Relaxation rate of a facilitated spin chain with a softened constraint

In equilibrium the sites of an infinite chain independently hold 0 or 1, with probabilities 1/2 and 1/2. Site i is redrawn at rate 1 if at least one of the sets {i − 1, i + 1}, {i − 1, i + 2} and {i + 2, i + 3} holds only 1's, and at rate 1/10 otherwise. Bound the generator's gap Δ.

All bounds are rounded outwards (lower ones down, upper ones up). The percentage width comes from the printed bounds, as does the percentage after “at least”, which is rounded down.

Minus the generator is H = Σhᵢ, where hᵢ = g(1 − average over site i), and the rate g depends on the context, which is written with a dot for that site. Comparison with independent sites gives Δ ≥ 1/10.

On 2 free sites (in parentheses) between fixed ones, the slowest blocks of H are
0(00,01,10,11)000 (and 1 more with this spectrum): [[2,−1,−1,0], [−1,2,0,−1], [−1,0,2,−1], [0,−1,−1,2]]/20, eigenvalues 0, 1/10 (×2), 1/5
0(00,01,10,11)010 (and 4 more with this spectrum): [[2,−1,−1,0], [−1,2,0,−1], [−1,0,11,−10], [0,−1,−10,11]]/20, characteristic polynomial x(10x − 1)(200x² − 240x + 31), eigenvalues 0, 1/10, (12 − √82)/20, (12 + √82)/20
0(00,01,10,11)011: [[11,−10,−1,0], [−10,11,0,−1], [−1,0,11,−10], [0,−1,−10,11]]/20, eigenvalues 0, 1/10, 1, 11/10
0(00,01,10,11)110 (and 4 more with this spectrum): [[11,−1,−10,0], [−1,11,0,−10], [−10,0,20,−10], [0,−10,−10,20]]/20, characteristic polynomial x(x − 1)(20x² − 42x + 13), eigenvalues 0, (21 − √181)/20, 1, (21 + √181)/20
1(00,01,10,11)010: [[2,−1,−1,0], [−1,11,0,−10], [−1,0,11,−10], [0,−10,−10,20]]/20, characteristic polynomial x(20x − 11)(20x² − 33x + 4), eigenvalues 0, (33 − √769)/40, 11/20, (33 + √769)/40

On 3 free sites, the slowest blocks of H are
0(000,001,010,011,100,101,110,111)000 (and 1 more with this spectrum): [[3,−1,−1,0,−1,0,0,0], [−1,3,0,−1,0,−1,0,0], [−1,0,3,−1,0,0,−1,0], [0,−1,−1,3,0,0,0,−1], [−1,0,0,0,3,−1,−1,0], [0,−1,0,0,−1,12,0,−10], [0,0,−1,0,−1,0,3,−1], [0,0,0,−1,0,−10,−1,12]]/20, characteristic polynomial x(10x − 1)²(5x − 1)²(400x³ − 600x² + 188x − 15), eigenvalues 0, 1/10 (×2), 0.127, 1/5 (×2), 0.268, …
0(000,001,010,011,100,101,110,111)010: [[3,−1,−1,0,−1,0,0,0], [−1,3,0,−1,0,−1,0,0], [−1,0,12,−10,0,0,−1,0], [0,−1,−10,12,0,0,0,−1], [−1,0,0,0,3,−1,−1,0], [0,−1,0,0,−1,12,0,−10], [0,0,−1,0,−1,0,12,−10], [0,0,0,−1,0,−10,−10,21]]/20, eigenvalues 0, 1/10, 0.124, 0.165, 0.235, …

Upper bounds. A test function Σₓe^(ikx)uₓ gives Δ ≤ f/S, its Dirichlet form over its variance, per site. Below, [w] is 1 where the string w occurs and 0 elsewhere. For u = [0000] at k = 0, f sums probability × rate × |change|² over one direction of each move that contributes: 000(1→0)000 1/128 × 1/20 × 16; 000(1→0)001 1/128 × 1/20 × 9; 000(1→0)010 1/128 × 1/20 × 4; 000(1→0)011 1/128 × 1/2 × 4; 000(1→0)10 1/64 × 1/20 × 1; 000(1→0)110 1/128 × 1/20 × 1; 000(1→0)111 1/128 × 1/2 × 1; 100(1→0)000 1/128 × 1/20 × 9; 100(1→0)001 1/128 × 1/20 × 4; 100(1→0)010 1/128 × 1/20 × 1; 100(1→0)011 1/128 × 1/2 × 1; 10(1→0)000 1/64 × 1/20 × 4; 10(1→0)001 1/64 × 1/20 × 1; 1(1→0)000 1/32 × 1/20 × 1. S is the Fourier sum of the covariances at all distances. The best few distinct bounds from each length of string, with k the best multiple of π/2 or π/3 for each u:
u | mean | covariance at distance 0, 1, … | k | S | f | Δ ≤
[0] | 1/2 | 1/4 | 0 | 1/4 | 11/80 | 11/20
[00] | 1/4 | 3/16, 1/16 | 0 | 5/16 | 87/640 | 87/200
[01] | 1/4 | 3/16, −1/16 | π | 5/16 | 21/128 | 21/40
[000] | 1/8 | 7/64, 3/64, 1/64 | 0 | 15/64 | 49/640 | 49/150
[100] | 1/8 | 7/64, −1/64, −1/64 | π/2 | 9/64 | 41/640 | 41/90
[0000] | 1/16 | 15/256, 7/256, 3/256, 1/256 | 0 | 37/256 | 3/64 | 12/37
[00000] | 1/32 | 31/1024, 15/1024, 7/1024, 3/1024, … | 0 | 83/1024 | 143/5120 | 143/415
[000000] | 1/64 | 63/4096, 31/4096, 15/4096, 7/4096, … | 0 | 177/4096 | 333/20480 | 111/295
Optimizing u on 2, 3, 7, 9 sites (2, 4, 64, 256 parameters, 0.4 s) gives Δ ≤ 0.424, 0.299, 0.2264, 0.2243 at k = 0.

Lower bounds. Let εₘ be the least nonzero level of m consecutive terms with the worst fixed boundary. Terms more than 3 apart commute, so their products are ≥ 0, and ‖h‖ ≤ 1. Squaring the block and adding its translates, as Knabe did, then gives Δ ≥ (mεₘ − 3²)/(m − 3), which no length below makes positive. More flexibly, a semidefinite program makes Σᵢⱼhᵢhⱼ/(m − |i − j|) − γΣhᵢ/m + Y⊗1 − 1⊗Y ≥ 0 on the block, where Y acts on the excited states of m − 1 terms, within each class of strings that they connect. Over all translates Y cancels and only distant products are missing, so H² ≥ γH and Δ ≥ γ.
m | largest matrix | εₘ ≥ | that boundary | unknowns in Y | γ | seconds
4 | 16 | 1/10 | 0…000 | 448 | 0.128 | 0.1
5 | 32 | 1/10 | 0…000 | 1920 | 0.198 | 2
6 | 64 | 1/10 | 0…000 | 7936 | 0.2172 | 54
7 | 128 | 0.099999 | 0…000 | – | not run | 0.1
8 | 256 | 0.099999 | 0…000 | – | not run | 0.4

What mattered at m = 5. Each version of that inequality is limited by a worst block state (uncertified), whose products at distance 0, 1, … add up to about the best γ, in units of its energy. With Y = 0 it has 76, <1, 7, 17, <1% of its energy on successive terms, whereas Y forces equal shares.
version | % of its energy in the leading contexts | products by distance | γ
Y = 0 | 0·111: 23, 0·011: 18, 1·011: 9, 1·111: 9, the rest: 41 | 0.650, 0.079, −0.280, −0.700, 0.002 | none
no products beyond distance 3 | 0·000: 23, 0·011: 12, 0·001: 11, 0·010: 11, the rest: 43 | 0.391, −0.026, −0.100, −0.106 | 0.159
full | 0·000: 27, 0·001: 13, 0·011: 12, 0·010: 10, the rest: 38 | 0.367, −0.007, −0.091, −0.095, 0.025 | 0.198

So 0.2172 ≤ Δ ≤ 0.2243, a width of 3.2% of the upper bound. The level ε₈ ≤ 0.100001, with ≈0, ≈0, ≈0, ≈0, ≈0, ≈0, ≈0, 100% of its energy on successive terms (averaged over its degenerate states), lies at least 53% below Δ: the ends put it inside the bulk gap.